Local energies for Rydberg atoms with blockade on a graph of seven sites and 13 bonds

The bonds ⟨ij⟩ are 1–2, 1–3, 1–4, 2–3, 2–4, 3–4, 3–5, 4–5, 4–6, 4–7, 5–6, 5–7, 6–7. Each atom is 0 or 1 (excited, at energy δ), and bonded atoms are never both excited. Each allowed flip has amplitude −g. Enclose the lowest eigenvalue E₀ for
  (a) g = 1; δ = 0
  (b) g = 1 on sites 3, 4, 5 and 2 elsewhere; δ = −1 on site 4 and 0 elsewhere
  (c) g = 2 on sites 3, 4, 5 and 1 elsewhere; δ = 0 on sites 3, 4, 5 and 4 elsewhere

Bounds are rounded outwards (lower ones down, upper ones up). Percentages come from the rounded numbers as printed.

(a) No off-diagonal element is positive, so by Perron–Frobenius some ground state is nonnegative and has every symmetry. Up to the site permutations (1 6 2 7)(3 5) and (1 2), the amplitudes (with their weights) are ψ₁ on 0000000 (1), ψ₂ on 1000000 (4), ψ₃ on 0010000 (2), ψ₄ on 0001000 (1), ψ₅ on 1000100 (4), ψ₆ on 1000010 (4). The weight w counts the configurations that share an amplitude. H is symmetric for the squared norm Σ wψ², and ⟨H⟩ = Σ wψ(Hψ)/Σ wψ². On the amplitudes, H acts as
  (Hψ)₁ = −4ψ₂ − 2ψ₃ − ψ₄
  (Hψ)₂ = −ψ₁ − ψ₅ − 2ψ₆
  (Hψ)₃ = −ψ₁ − 2ψ₅
  (Hψ)₄ = −ψ₁
  (Hψ)₅ = −ψ₂ − ψ₃
  (Hψ)₆ = −2ψ₂
The row sums are −7, −4, −3, −1, −2, −2, so E₀ ≥ −7 (Gershgorin).

For any positive ψ, the lowest level is a weighted average of the entry-by-entry ratios Hψ/ψ, as the overlap of ψ with that nonnegative ground state shows. So the least ratio is a lower bound (Barta), while ⟨H⟩ is an upper bound. ψ = (4, 2, 2, 1, 1, 1) gives Hψ = (−13, −7, −6, −4, −4, −4), with ratios −3.25, −3.5, −3, −4, −4, −4. The least gives E₀ ≥ −4, and ⟨H⟩ = (−52 − 56 − 24 − 4 − 16 − 16)/(16 + 16 + 8 + 1 + 4 + 4) = −24/7 ≤ −3.4285.

ψ = (13, 7, 6, 4, 4, 4) gives Hψ = (−44, −25, −21, −13, −13, −14), with ratios of about −3.38, −3.57, −3.5, −3.25, −3.25, −3.5. The least gives E₀ ≥ −25/7 ≥ −3.5715, and ⟨H⟩ = (−572 − 700 − 252 − 52 − 208 − 224)/(169 + 196 + 72 + 16 + 64 + 64) = −2008/581 ≤ −3.4561.

ψ = (80, 45, 37, 24, 24, 26) gives Hψ = (−278, −156, −128, −80, −82, −90), with ratios of about −3.475, −3.47, −3.46, −3.33, −3.42, −3.46. The least gives E₀ ≥ −3.475, and ⟨H⟩ = (−22240 − 28080 − 9472 − 1920 − 7872 − 9360)/(6400 + 8100 + 2738 + 576 + 2304 + 2704) ≤ −3.4591.

Hence −3.475 ≤ E₀ ≤ −3.4591, a gap of 0.46% of the trial energy's depth below the best unsymmetrized configuration (at 0). Numerically (uncertified) E₀ ≈ −3.4593, so the lower bound has 99% of the slack.

(b) Now
  (Hψ)₁ = −8ψ₂ − 2ψ₃ − ψ₄
  (Hψ)₂ = −2ψ₁ − ψ₅ − 4ψ₆
  (Hψ)₃ = −ψ₁ − 4ψ₅
  (Hψ)₄ = −ψ₁ − ψ₄
  (Hψ)₅ = −ψ₂ − 2ψ₃
  (Hψ)₆ = −4ψ₂
The row sums are −11, −7, −5, −2, −3, −4, so E₀ ≥ −11.

ψ = (5, 3, 2, 1, 2, 2) gives Hψ = (−29, −20, −13, −6, −7, −12), with ratios of about −5.8, −6.67, −6.5, −6, −3.5, −6. The least gives E₀ ≥ −20/3 ≥ −6.6667, and ⟨H⟩ = (−145 − 240 − 52 − 6 − 56 − 96)/(25 + 36 + 8 + 1 + 16 + 16) = −35/6 ≤ −5.8333.

ψ = (19, 12, 6, 4, 4, 8) gives Hψ = (−112, −74, −35, −23, −24, −48), with ratios of about −5.89, −6.17, −5.83, −5.75, −6, −6. The least gives E₀ ≥ −37/6 ≥ −6.1667, and ⟨H⟩ = (−2128 − 3552 − 420 − 92 − 384 − 1536)/(361 + 576 + 72 + 16 + 64 + 256) = −8112/1345 ≤ −6.0312.

ψ = (86, 56, 27, 18, 19, 37) gives Hψ = (−520, −339, −162, −104, −110, −224), with ratios of about −6.05, −6.05, −6, −5.78, −5.79, −6.05. The least gives E₀ ≥ −224/37 ≥ −6.0541, and ⟨H⟩ = (−44720 − 75936 − 8748 − 1872 − 8360 − 33152)/(7396 + 12544 + 1458 + 324 + 1444 + 5476) ≤ −6.0326.

Hence −6.0541 ≤ E₀ ≤ −6.0326, a gap of 0.43% of the trial energy's depth below the best unsymmetrized configuration (at −1). Numerically E₀ ≈ −6.0336, so the lower bound has 95% of the slack.

(c) Now
  (Hψ)₁ = −4ψ₂ − 4ψ₃ − 2ψ₄
  (Hψ)₂ = −ψ₁ + 4ψ₂ − 2ψ₅ − 2ψ₆
  (Hψ)₃ = −2ψ₁ − 2ψ₅
  (Hψ)₄ = −2ψ₁
  (Hψ)₅ = −2ψ₂ − ψ₃ + 4ψ₅
  (Hψ)₆ = −2ψ₂ + 8ψ₆
The row sums are −10, −1, −4, −2, 1, 6, so E₀ ≥ −10.

ψ = (6, 2, 3, 3, 1, 1) gives Hψ = (−26, −2, −14, −12, −3, 4), with ratios of about −4.33, −1, −4.67, −4, −3, 4. The least gives E₀ ≥ −14/3 ≥ −4.6667, and ⟨H⟩ = (−156 − 16 − 84 − 36 − 12 + 16)/(36 + 16 + 18 + 9 + 4 + 4) = −96/29 ≤ −3.3103.

ψ = (16, 3, 9, 8, 2, 1) gives Hψ = (−64, −10, −36, −32, −7, 2), with ratios of about −4, −3.33, −4, −4, −3.5, 2. The least gives E₀ ≥ −4, and ⟨H⟩ = (−1024 − 120 − 648 − 256 − 56 + 8)/(256 + 36 + 162 + 64 + 16 + 4) = −1048/269 ≤ −3.8959.

ψ = (67, 11, 38, 34, 8, 2) gives Hψ = (−264, −43, −150, −134, −28, −6), with ratios of about −3.94, −3.91, −3.95, −3.94, −3.5, −3. The least gives E₀ ≥ −75/19 ≥ −3.9474, and ⟨H⟩ = (−17688 − 1892 − 11400 − 4556 − 896 − 48)/(4489 + 484 + 2888 + 1156 + 256 + 16) ≤ −3.9272.

Hence −3.9474 ≤ E₀ ≤ −3.9272, a gap of 0.51% of the trial energy's depth below the best unsymmetrized configuration (at 0). Numerically E₀ ≈ −3.9281, so the lower bound has 96% of the slack.